Bounds from concavity in the Hubbard model of polydendralene

An infinite chain of C2H2 units is modelled by one π orbital on each of the sites A, B (carbon). Each cell's bonds, with the far end's cell offset in brackets, are of two types:
  α: A–B, with t = 2.6
  β: A–A(1), with t = 2.2
Coordination numbers are 3 for A, and 1 for B.

  H = −Σ_bonds t T_ij + Σ_sites (U/2) q_i²,

with T_ij = Σ_σ (c†_iσ c_jσ + h.c.) and q_i = n_i − 1. Here U = 8. Energies are in eV. There is n = 1 electron per site, and e is the ground-state energy per site. What do energy bounds at other values of U prove about w = ⟨∂H/∂U⟩ per site, in any ground state at U = 8?

Bounds on e and w are rounded outwards (lower ones down, upper ones up). Gaps come from the printed numbers.

Here w = 0.25⟨q_i² on A⟩ + 0.25⟨q_i² on B⟩, averaged over equivalent terms. The ground state at U = 8 is a trial state at any other U, so e(U) ≤ e(8) + (U − 8)w. A lower bound at a larger U therefore limits w from below, and one at a smaller U from above.

Lower bounds come from Anderson's argument. In a symmetry-averaged state equivalent terms have equal means, so one cell of H has the same mean as any cluster operator h with the same total coefficient for each type of term. That mean is at least the lowest level of h over all particle numbers. The coefficients are optimized on the sites A0 A1 B1 A2, and then on A0 A1 B1 A2 B2 A3 B3 A4, there with T_ij and S_i·S_j allowed on further pairs (S_i the spin at i), in 12 s a point. Sites are named by position, so B1 is site B of cell 1. Upper bounds are from matrix-product states of bond dimension up to 56. The gap between the two is given relative to the energy that the upper bound gains over uncorrelated sites, filled at random so as to minimize just the on-site terms. These have energy 0.

At U = 8, with sites numbered from 1 as listed, the coefficients on four sites round to
  h = −2.6 T_23 − 2.2(T_12 + T_24)/2 + 4 q_2² + 4 q_3².
With 0, 1, 2, … electrons the lowest levels are about 8.00, 1.22, −3.10, −3.277, −3.277, −3.277, −3.10, 1.22, 8.00. The proved minimum gives e ≥ −3.2773/2 ≥ −1.6387.

At U = 16, the coefficients on four sites round to
  h = −2.6 T_23 − 2.2(T_12 + T_24)/2 + 8 q_2² + 8 q_3².
The levels are about 16.00, 5.28, −1.85, −2.012, −2.012, −2.012, −1.85, 5.28, 16.00. The proved minimum gives e ≥ −2.0117/2 ≥ −1.0059.

The table's other lower bounds, including all those on 8 sites, come from separate certificates that are not shown. Unless stated otherwise, what follows uses the better lower bound in each row.
U | lower bound, 4 sites | lower bound, 8 sites | upper bound | gap
0 | −3.0299 | −3.0174 | – | –
2 | −2.5838 | −2.5568 | – | –
4 | −2.2077 | −2.1692 | −2.1652 | 0.18%
6 | −1.8952 | −1.8491 | – | –
8 | −1.6387 | −1.5889 | −1.5841 | 0.30%
12 | −1.2595 | −1.2099 | – | –
16 | −1.0059 | −0.9611 | −0.9577 | 0.36%
24 | −0.7048 | −0.6701 | – | –
32 | −0.5377 | −0.5108 | – | –

The chords from U = 8 are:
  to 0: w ≤ (−1.5841 + 3.0174)/8 ≤ 0.180
  to 2: w ≤ (−1.5841 + 2.5568)/6 ≤ 0.163
  to 4: w ≤ (−1.5841 + 2.1692)/4 ≤ 0.147
  to 6: w ≤ (−1.5841 + 1.8491)/2 ≤ 0.133
  to 12: w ≥ (−1.2099 + 1.5841)/4 ≥ 0.093
  to 16: w ≥ (−0.9611 + 1.5841)/8 ≥ 0.077
  to 24: w ≥ (−0.6701 + 1.5841)/16 ≥ 0.057
  to 32: w ≥ (−0.5108 + 1.5841)/24 ≥ 0.044
So 0.093 ≤ w ≤ 0.133, from U = 12 and 6. The trial state has 0.117 (uncertified). With four sites the range is 0.081 to 0.156.

At U = 4 the best chords go to 6 and 2: w ≥ (−1.8491 + 2.1652)/2 ≥ 0.158 and w ≤ (−2.1652 + 2.5568)/2 ≤ 0.196, against 0.177 in the trial state.
At U = 16 the best chords go to 24 and 12: w ≥ (−0.6701 + 0.9577)/8 ≥ 0.035 and w ≤ (−0.9577 + 1.2099)/4 ≤ 0.064, against 0.050 in the trial state.
Thus w falls by at least 0.094 from U = 4 to 16. Concavity also fills in the table: e(10) is at least the average of −1.5889 and −1.2099, so at least −1.3994, and at most −1.5841 + 2 × (0.133) ≤ −1.3181 eV.